Whole electrons as constraints: carbon disulfide (CS₂) as the C–S1 bond stretches, (10e, 8o)

The model geometry is linear, with these bond lengths in Å: each C–S 1.56. From there C–S1 is set to r = 1.56, 3.1, 3.9 and 5 Å, the pieces moving rigidly. At each point H is the Coulomb Hamiltonian of 10 electrons in the 8 active orbitals of a ¹A₁ CASSCF/cc-pVDZ solution, with 14 inner orbitals (10 a₁, 2 b₁, 2 b₂) kept full. This finite model is defined by its integrals in double precision, and its lower bounds say nothing about the continuum.

The active orbitals are rotated to diagonalize their Löwdin population on one side of the bond, A (S1), assigned to A if that exceeds ½, and made natural within each side. At 5 Å, A has orbitals 1, 2 and 3 of these (C2v labels):
1 (b₂): S1 3pπ
2 (b₁): S1 3pπ
3 (a₁): S1 3pσ
4 (a₁): σ on C; C 2s 74%, C 2p 20%
5 (b₁): π(C–S2); S2 3p 70%, C 2p 29%
6 (b₂): π(C–S2); S2 3p 70%, C 2p 29%
7 (b₁): π*(C–S2); C 2p 70%, S2 3p 29%
8 (b₂): π*(C–S2); C 2p 70%, S2 3p 29%

E(r) is H's lowest singlet eigenvalue, in millihartree (mEh) from −833.024 hartree, and the stretching energy is E(5 Å) − E(1.56 Å). Do the density-matrix lower bounds share out fractions of an electron, and what does it buy to forbid that?

Energy bounds are rounded outwards (lower ones down, upper ones up). The gaps and percentages that follow come from the printed numbers.

⟨H⟩ is linear in the one- and two-electron density matrices (the moments), so its minimum under conditions that every state obeys is a lower bound, here certified in interval arithmetic. The minimizing moments are called the optimum. With annihilators a, occupations n = a†a and their total N, ⟨B†B⟩ ≥ 0 for any linear combination B of monomials aa (D), a†a† (Q) or a†a (G). For aaa (T1) or a†aa (T2), the three-electron terms cancel in ⟨B†B + BB†⟩ ≥ 0. The moments are spin-invariant, and obey the sum rules ⟨X(N − 10)⟩ = ⟨XS_z⟩ = 0 for X = 1 or a†a.

A count K, meaning a sum of occupations with integer coefficients, has integer eigenvalues, so ⟨(K − j)(K − j − 1)⟩ ≥ 0 for every whole j. This cut is linear in the moments. It says that if ⟨K⟩ has the fractional part f, then K's variance is at least f(1 − f), where G only asks for 0.

Full CI gives a numerically exact trial state Ψ, and a stretching energy of 188.983 mEh. Each lower bound below is followed by its gap to the trial energy, as a share of that. N_A counts the active electrons on A, and is listed by its mean and variance (rounded and uncertified). A ! marks a variance that no state could have.
r | E ≤ | N_A in Ψ | E ≥ by DQG | its N_A | E ≥ by DQG+T1+T2 | its N_A
1.56 Å | −0.002 | 4.102, 0.709 | −8.31 (4.4%) | 4.100, 0.678 | −0.585 (0.31%) | 4.101, 0.703
3.1 Å | 183.692 | 4.026, 0.031 | 171.00 (6.7%) | 4.060, 0.042 ! | 182.576 (0.59%) | 4.027, 0.031
3.9 Å | 187.705 | 4.002, 0.002 | 178.36 (4.9%) | 4.045, 0.010 ! | 186.852 (0.45%) | 4.004, 0.003
5 Å | 188.981 | 4.000, 0.000 | 180.28 (4.6%) | 4.045, 0.005 ! | 188.195 (0.42%) | 4.002, 0.000 !
So at 5 Å, DQG and DQG+T1+T2 share the charge between the sides as no state or mixture of states could.

At 5 Å, Ψ has the leading weights |22022200⟩ 0.626, |20222200⟩ 0.149, |02222200⟩ 0.149, |22021111⟩ 0.018 (digits are occupations), and the mean occupations 1.68, 1.68, 0.65, 1.97, 1.94, 1.94, 0.08, 0.08. The DQG optimum has 1.68, 1.68, 0.69, 1.94, 1.91, 1.91, 0.09, 0.09. Another singlet lies within 1 mEh of Ψ, so a difference in occupations need not be an error. A search over coefficients 0 and ±1 now adds, at first one at a time, cuts that are violated by over 0.001 (n with no arrow counts both spins). Each line describes the optimum under the cuts above it, only the first few are shown, and a sum marked ≈ was taken before rounding. From DQG, each line's cut is the best of up to six tried, except an opening one for N_A.

From DQG, where E ≥ 180.28:
K = N_A = n₁ + n₂ + n₃ has the mean 1.677 + 1.677 + 0.691 ≈ 4.045 and, from its terms' variances and covariances, the variance 0.507 + 0.508 + 0.811 + 2(−0.104 − 0.403 − 0.403) ≈ 0.005, below 0.045×0.955 = 0.043 (in Ψ, 4.000 and 0.000). Imposing ⟨(K − 4)(K − 5)⟩ ≥ 0 gives E ≥ 182.38, with 24% of the gap closed.
K = n₄↑ + n₅↓ + n₆ + n₇ + n₈ − n₁ − n₂ − n₃ has the mean 0.054 and the variance 0.034, below 0.054×0.946 = 0.051 (in Ψ, 0.046 and 0.045). Imposing ⟨K(K − 1)⟩ ≥ 0 gives E ≥ 182.56, with 26% of the gap closed so far.
K = n₁↑ + n₆ + n₈ − n₅↓ − n₇ has the mean 1.787 and the variance 0.137, below 0.787×0.213 = 0.168 (in Ψ, 1.807 and 0.226). Imposing ⟨(K − 1)(K − 2)⟩ ≥ 0 gains next to nothing.
K = n₄↑ + n₅ + n₆↓ + n₇ + n₈ − n₁ − n₂ − n₃ has the mean 0.054 and the variance 0.032, below 0.054×0.946 = 0.051 (in Ψ, 0.046 and 0.045). Imposing ⟨K(K − 1)⟩ ≥ 0 gives E ≥ 182.73, with 28% of the gap closed so far.
K = n₁ + n₂ + n₃ − n₆ − n₈ has the mean 1.981 and the variance 0.006, below 0.981×0.019 = 0.019 (in Ψ, 1.986 and 0.030). Imposing ⟨(K − 1)(K − 2)⟩ ≥ 0 gives E ≥ 182.80, with 29% of the gap closed so far.

From DQG+T1+T2, where E ≥ 188.195:
K = N_A = n₁ + n₂ + n₃ has the mean 4.0022 and the variance 0.0001, below 0.0022×0.9978 = 0.0022 (in Ψ, 4.0001 and 0.0001). Imposing ⟨(K − 4)(K − 5)⟩ ≥ 0 gives E ≥ 188.223, with 3.6% of the gap closed.

At 3.1 Å, the orbitals are 1 [S1 3pπ, b₁], 2 [S1 3pπ, b₂], 3 [S1 3pσ, a₁], 4 [σ on C, a₁], 5 [π(C–S2), b₁], 6 [π(C–S2), b₂], 7 [π*(C–S2), b₁] and 8 [π*(C–S2), b₂], with the first 3 on A. Ψ has the leading weights |22022200⟩ 0.703, |02222200⟩ 0.096, |20222200⟩ 0.096, |22112200⟩ 0.025, and the mean occupations 1.79, 1.79, 0.45, 1.94, 1.93, 1.93, 0.08, 0.08. The DQG optimum has 1.78, 1.78, 0.51, 1.90, 1.91, 1.91, 0.11, 0.11.

From DQG, where E ≥ 171.00:
K = N_A = n₁ + n₂ + n₃ has the mean 4.060 and the variance 0.042, below 0.060×0.940 = 0.056 (in Ψ, 4.026 and 0.031). Imposing ⟨(K − 4)(K − 5)⟩ ≥ 0 gives E ≥ 171.16, with 1.3% of the gap closed.
K = n₃↑ + n₄↑ + n₇↑ has the mean 1.258 and the variance 0.175, below 0.258×0.742 = 0.191 (in Ψ, 1.235 and 0.203). Imposing ⟨(K − 1)(K − 2)⟩ ≥ 0 gives E ≥ 171.20, with 1.6% of the gap closed so far.
K = n₃↑ + n₄↑ + n₈↑ has the mean 1.258 and the variance 0.166, below 0.258×0.742 = 0.191 (in Ψ, 1.235 and 0.203). Imposing ⟨(K − 1)(K − 2)⟩ ≥ 0 gives E ≥ 171.29, with 2.3% of the gap closed so far.
K = n₃↓ + n₄↓ − n₄↑ has the mean 0.2523 and the variance 0.1806, below 0.2523×0.7477 = 0.1886 (in Ψ, 0.2228 and 0.1739). Imposing ⟨K(K − 1)⟩ ≥ 0 gives E ≥ 171.44, with 3.5% of the gap closed so far.

The lower bounds after up to 88 such cuts each (at most 12 a round), with the share of each gap that the cut for N_A alone closes, and that all of them close (– if the search found none violated by over 0.001 at the start, or there was no gap):
r | DQG and cuts | N_A alone | all cuts | DQG+T1+T2 and cuts | N_A alone | all cuts
1.56 Å | −8.12 (4.3%) | – | 2.3% | −0.585 (0.31%) | – | –
3.1 Å | 171.59 (6.4%) | 1.3% (E ≥ 171.16) | 4.6% | 182.576 (0.59%) | – | –
3.9 Å | 180.07 (4.0%) | 14% (E ≥ 179.67) | 18% | 186.864 (0.45%) | 1.4% (E ≥ 186.864) | 1.4%
5 Å | 183.51 (2.9%) | 24% (E ≥ 182.38) | 37% | 188.223 (0.40%) | 3.6% (E ≥ 188.223) | 3.6%

At 5 Å, DQG with cuts (7.3 s, the whole search included) is still looser than DQG+T1+T2 without (2.2 s). In this orbital space the stretching energy is at least 180.28 − (−0.002) = 180.282 mEh by DQG, and at least 188.223 − (−0.002) = 188.225 by DQG+T1+T2 and cuts.